Local energies of the spin-(½, 1) XXZ bond-alternating chain with rhombic anisotropy

Each cell n ∈ ℤ has spins aₙ and bₙ of lengths ½ and 1 (ħ = 1), and

H = Σₙ [aˣₙbˣₙ + aʸₙbʸₙ + 2 aᶻₙbᶻₙ − (bˣₙaˣₙ₊₁ + bʸₙaʸₙ₊₁) − 2 bᶻₙaᶻₙ₊₁ − 0.5 [(bˣₙ)² − (bʸₙ)²]].

Bound the ground-state energy per cell, e, by Barta's inequality with Jastrow functions.

Bounds are rounded outwards (lower ones down, upper ones and ⟨H⟩ up), but a fraction's decimal after ≈ is rounded to the nearest. Gaps come from the printed bounds.

Turning a₁, b₂, a₃, b₄, … by π about z leaves no positive off-diagonal element. The ground state is then nonnegative, so for any ψ > 0, e is an average of the local energy Hψ/ψ per cell over configurations, and at least its minimum. For spins of length s and z component m, put ψ = φ Π √binomial(2s, s + m). A step from m to m ± 1 then contributes s ∓ m in place of a square root. A pattern lists the sites in the order a₁, b₁, a₂, … and repeats. In patterns, +, 0 and − are m = 1, 0 and −1.

For φ = 1 the local energy is −0.5 on ↑+, −1 on ↑0, −2.5 on ↑−, −0.75 on ↑+↑0, −2.25 on ↑0↓+ and −3.5 on ↑−↓+, and a search of all patterns finds nothing lower than −3.5.

For φ = Πₙ u^((bᶻₙ)²), lowering aᶻₙ and raising bᶻₙ multiplies φ by u^(2bᶻₙ + 1); lowering bᶻₙ and raising aᶻₙ₊₁, by u^(−2bᶻₙ + 1); lowering bᶻₙ twice, by 1 (with the values before the move).

pattern | local energy | at u = 8/3
↑+ | −0.5 | −0.5000
↑0 | −u | −2.6667
↑− | −0.5 − 2u⁻¹ | −1.2500
↑+↑0 | −0.25 − 0.5u | −1.5833
↑0↓+ | −1.25 − 0.5(u⁻¹ + u) | −2.7708
↑−↓+ | −2.5 − u⁻¹ | −2.8750

Each piece of the local energy depends on at most two consecutive spins, so a configuration is a path through overlapping words, and the lowest is a cycle. The table shows a few, including the lowest from a search of them all, the pattern ↑−↓+, so e ≥ −2.875.

For φ = Πₙ u^(2 aᶻₙbᶻₙ) v^((bᶻₙ)²) w^(2 bᶻₙaᶻₙ₊₁), lowering aᶻₙ and raising bᶻₙ multiplies φ by u^(−2bᶻₙ − 1) v^(2bᶻₙ + 1) w^(−2bᶻₙ₋₁ + 2aᶻₙ₊₁); lowering bᶻₙ and raising aᶻₙ₊₁, by u^(−2aᶻₙ + 2bᶻₙ₊₁) v^(−2bᶻₙ + 1) w^(2bᶻₙ − 1); lowering bᶻₙ twice, by u^(−4aᶻₙ) w^(−4aᶻₙ₊₁).

pattern | local energy | at u = 2/3, v = 5/3, w = 5/4
↑+ | −0.5u⁻²w⁻² | −0.7200
↑0 | −0.5(u⁻¹vw + uvw⁻¹) | −2.0069
↑− | −uv⁻¹w³ − 0.5u²w² − u³v⁻¹w | −1.3507
↑+↑0 | −0.25u⁻²w⁻² − 0.5u⁻¹vw⁻¹ | −1.3600
↑+↓0 | 1 − 0.25(u⁻³vw⁻¹ + u⁻²w² + u⁻¹vw) − 0.5u⁻¹v⁻¹w | −2.3477
↑+↓− | 2 − u⁻³v⁻¹w − 0.5u⁻²w² | −2.2891
↑−↓+ | −2 − uv⁻¹w⁻³ − 0.5u²w⁻² | −2.3470
↑+↓0↓−↑0 | 1 − 0.25(u⁻²w² + u⁻¹vw⁻¹ + u⁻¹vw³) − 0.5u⁻¹v⁻¹w | −2.1621

With words of four spins, the search finds no cycle below the pattern ↑+↓0, so e ≥ −601/256 ≈ −2.3477.

For φ = Πₙ u^(2 aᶻₙbᶻₙ) v^((bᶻₙ)²) w^(2 bᶻₙaᶻₙ₊₁) t^(bᶻₙbᶻₙ₊₁), lowering aᶻₙ and raising bᶻₙ multiplies φ by u^(−2bᶻₙ − 1) v^(2bᶻₙ + 1) w^(−2bᶻₙ₋₁ + 2aᶻₙ₊₁) t^(bᶻₙ₋₁ + bᶻₙ₊₁); lowering bᶻₙ and raising aᶻₙ₊₁, by u^(−2aᶻₙ + 2bᶻₙ₊₁) v^(−2bᶻₙ + 1) w^(2bᶻₙ − 1) t^(−bᶻₙ₋₁ − bᶻₙ₊₁); lowering bᶻₙ twice, by u^(−4aᶻₙ) w^(−4aᶻₙ₊₁) t^(−2bᶻₙ₋₁ − 2bᶻₙ₊₁).

pattern | local energy | at u = 5/7, v = 5/3, w = 6/5, t = 6/7
↑+ | −0.5u⁻²w⁻²t⁻⁴ | −1.2608
↑0 | −0.5(u⁻¹vw + uvw⁻¹) | −1.8960
↑− | −uv⁻¹w³t⁻² − 0.5u²w²t⁻⁴ − u³v⁻¹wt⁻² | −2.0457
↑+↑0 | −0.25u⁻²w⁻² − 0.5u⁻¹vw⁻¹t² | −1.0546
↑−↓+ | −2 − uv⁻¹w⁻³t² − 0.5u²w⁻²t⁴ | −2.2778
↑+↓0↓+ | −(1/6)(u⁻²w²t⁻² + u⁻¹vw³t⁻² + u²w⁻²t⁻² + u³vw⁻¹t⁻²) − (1/3)(u⁻¹v⁻¹wt⁻¹ + uv⁻¹w⁻¹t⁻¹) | −2.28102
↑+↓+↓0↓+ | −0.125(u⁻²w²t⁻⁴ + u⁻¹vw³t⁻² + u²w⁻²t⁻² + u²w²t⁻² + u³vw⁻¹t⁻²) − 0.25(uv⁻¹w⁻¹t⁻¹ + uv⁻¹wt⁻² + uv⁻¹wt⁻¹ + uv⁻¹w³t⁻¹) | −2.2562

With words of five spins, the search finds no cycle below the pattern ↑+↓0↓+, so e ≥ −2.2811.

A matrix-product state of bond dimension 16 gives e ≤ −2.1929. Each row below optimizes one factor for every product of z components of its type and of even degree. Distances count places in the order above. The factors printed above were simplified, so a row of the same type can do better. A gap is the distance to −2.1929 as a fraction of |e| ≈ 2.1929.

products | factors | e ≥ | gap | some lowest patterns | ⟨H⟩ in ψ | time
one site | 1 | −2.851 | 30% | ↑0, ↑−↓+ | −1.069 | 0.01 s
pairs, distance ≤ 1 | 3 | −2.317 | 5.7% | ↑−↓+, ↓+↓0, ↑+↓0↓−↑0 | −1.819 | 0.01 s
pairs, distance ≤ 2 | 5 | −2.259 | 3.0% | ↑−↓+, ↓+↓0, ↑0↑−↓− | −1.870 | 0.03 s
pairs, distance ≤ 3 | 7 | −2.237 | 2.0% | ↑+, ↑+↓+, ↑−↓+ | −1.904 | 0.07 s
pairs, distance ≤ 4 | 9 | −2.235 | 1.9% | ↑−↓+, ↑+↓+↑0↓−↑−↓0, ↑+↓+↑−↑0↑−↓+ | −1.911 | 0.2 s
degree ≤ 4, distance ≤ 2 | 9 | −2.240 | 2.1% | ↑+↓−, ↑0↑−, ↑0↓0 | −1.940 | 0.04 s
degree ≤ 4, distance ≤ 3 | 19 | −2.209 | 0.73% | ↓+, ↑+↓+, ↑+↓− | −2.010 | 0.4 s

So local energies and that state give −2.209 ≤ e ≤ −2.1929. The lower bound comes from the optimized factors of the row “degree ≤ 4, distance ≤ 3”, by a separate certificate that is not printed. For comparison, locally translation-invariant density matrices on six spins give e ≥ −2.1944 (0.4 s), a gap of 0.0015, which is 11 times narrower than the 0.0161 of local energies. Altogether, with those density matrices, −2.1944 ≤ e ≤ −2.1929.